Eight particles with a Gaussian well in two dimensions: the lowest level of each permutation symmetry

Eight particles of equal mass move in the two-dimensional continuum at zero total momentum, with H = Σpᵢ²/2m + Σv(rᵢⱼ) over 28 pairs and v(r) = −4 exp(−r²). Units are ħ = m = 1. Functions of their positions are sorted by Young diagrams, from the symmetric [8] to the antisymmetric [1,1,1,1,1,1,1,1]. Bound the bottom E of the spectrum for each diagram with at most four rows. Which orderings follow?

Bounds and ranges are rounded outwards (lower ends down, upper ends up). Gaps come from the printed numbers.

Pairs. At zero total momentum H is the sum over pairs of ap² + v with a = 2/8 (Hall–Post), so an even pair is above that operator's lowest even level, and an odd pair above its lowest odd one (0 if there is none). These are at least −2.259 and −0.826. On average, even pairs outnumber odd ones by the diagram's content, Σ(column − row).
Stars. H is also half the sum, over each choice of a central particle, of the others moving independently around it in ap² + v with a = 1/7 (Lévy-Leblond). They must fill its levels as if each column of the diagram were one kind of fermion. Let Fₙ be the sum of the lowest n states; labels such as 1p count the levels within a partial wave. A column of length n then contributes [(8 − n)Fₙ + nFₙ₋₁]/2. The lowest states are at or above −2.635 (1s), −1.435 (1p ×2) and −0.586 (2s).
diagram | content | even, odd pairs | pairs: E ≥
[8] | 28 | 28, 0 | −63.26
[7,1] | 20 | 24, 4 | −57.52
[6,2] | 14 | 21, 7 | −53.23
[6,1,1] | 12 | 20, 8 | −51.79
[5,3] | 10 | 19, 9 | −50.36
[5,2,1] | 7 | 17.5, 10.5 | −48.21
[5,1,1,1] | 4 | 16, 12 | −46.06
[4,4] | 8 | 18, 10 | −48.93
[4,3,1] | 4 | 16, 12 | −46.06
[4,2,2] | 2 | 15, 13 | −44.63
[4,2,1,1] | 0 | 14, 14 | −43.19
[3,3,2] | 0 | 14, 14 | −43.19
[3,3,1,1] | −2 | 13, 15 | −41.76
[3,2,2,1] | −4 | 12, 16 | −40.33
[2,2,2,2] | −8 | 10, 18 | −37.46
Stars beat pairs for none of these; for [2,2,2,2] they give 4 F₄ + 4 F₃ ≥ −46.39.

Upper bounds come from one determinant for each column, a product that has exactly that symmetry because the columns fill nested sets of oscillator orbitals, the lowest being exp(−r²/2s), filled in the order x, y, xx, xy, …. With Q quanta, their internal kinetic energy is (Q + 7)/2s, and their potential energy is a sum of Talmi integrals Iₖ, the means of v in the densities r²ᵏ exp(−r²/2s). As v is concave in r², any tangent α + λr² lies above it, and that solvable problem bounds E from the same side (envelope theory). The gap to the best lower bound is relative to the size of the lower bound.
diagram | Q | ⟨V⟩ | s | E ≤ | envelope: E ≤ | gap
[8] | 0 | 28I₀ | 0.167 | −62.99 | −59.66 | 0.43%
[7,1] | 1 | 24I₀ + 4I₁ | 0.174 | −57.03 | −52.82 | 0.85%
[6,2] | 2 | (83/4)I₀ + (13/2)I₁ + (3/4)I₂ | 0.182 | −51.28 | −46.16 | 3.7%
[6,1,1] | 2 | 20I₀ + 8I₁ | 0.181 | −51.12 | −46.16 | 1.3%
[5,3] | 3 | (73/4)I₀ + (15/2)I₁ + (9/4)I₂ | 0.191 | −45.76 | −39.66 | 9.1%
[5,2,1] | 3 | 17I₀ + 10I₁ + I₂ | 0.19 | −45.48 | −39.66 | 5.7%
[5,1,1,1] | 4 | (31/2)I₀ + (45/4)I₁ − I₂ + (9/4)I₃ | 0.202 | −40.63 | −33.36 | 12%
[4,4] | 4 | (33/2)I₀ + 7I₁ + (9/2)I₂ | 0.201 | −40.48 | −33.36 | 17%
[4,3,1] | 4 | (59/4)I₀ + (21/2)I₁ + (11/4)I₂ | 0.199 | −40.08 | −33.36 | 13%
[4,2,2] | 4 | 14I₀ + 12I₁ + 2I₂ | 0.198 | −39.90 | −33.36 | 11%
[4,2,1,1] | 5 | (209/16)I₀ + (209/16)I₁ − (21/16)I₂ + (51/16)I₃ | 0.212 | −35.44 | −27.24 | 18%
[3,3,2] | 5 | 12I₀ + 12I₁ + 4I₂ | 0.207 | −34.62 | −27.24 | 20%
[3,3,1,1] | 6 | (91/8)I₀ + (107/8)I₁ − (7/8)I₂ + (33/8)I₃ | 0.224 | −30.52 | −21.33 | 27%
[3,2,2,1] | 6 | (83/8)I₀ + (117/8)I₁ − (3/8)I₂ + (27/8)I₃ | 0.221 | −30.12 | −21.33 | 25%
[2,2,2,2] | 8 | (489/64)I₀ + (255/16)I₁ − (37/32)I₂ + (63/16)I₃ + (105/64)I₄ | 0.251 | −21.31 | −10.14 | 43%

What follows. The bounds order 67 of the 105 pairs of diagrams, through chains of these steps: [8] is below [7,1]; [7,1] is below [6,2] and [6,1,1]; [6,2] and [6,1,1] are below [5,3], [5,2,1], [5,1,1,1], [4,4] and [4,3,1]; [5,3] and [5,2,1] are below [4,2,2], [4,2,1,1], [3,3,2], [3,3,1,1] and [3,2,2,1]; [5,1,1,1] and [4,4] are below [3,2,2,1] and [2,2,2,2]; [4,3,1] and [4,2,2] are below [2,2,2,2]. Among them are [6,1,1] < [5,3] and [6,1,1] < [4,4], where neither diagram comes from the other by moving boxes downwards. The step from [8] to [7,1] costs between 5.47 and 6.23.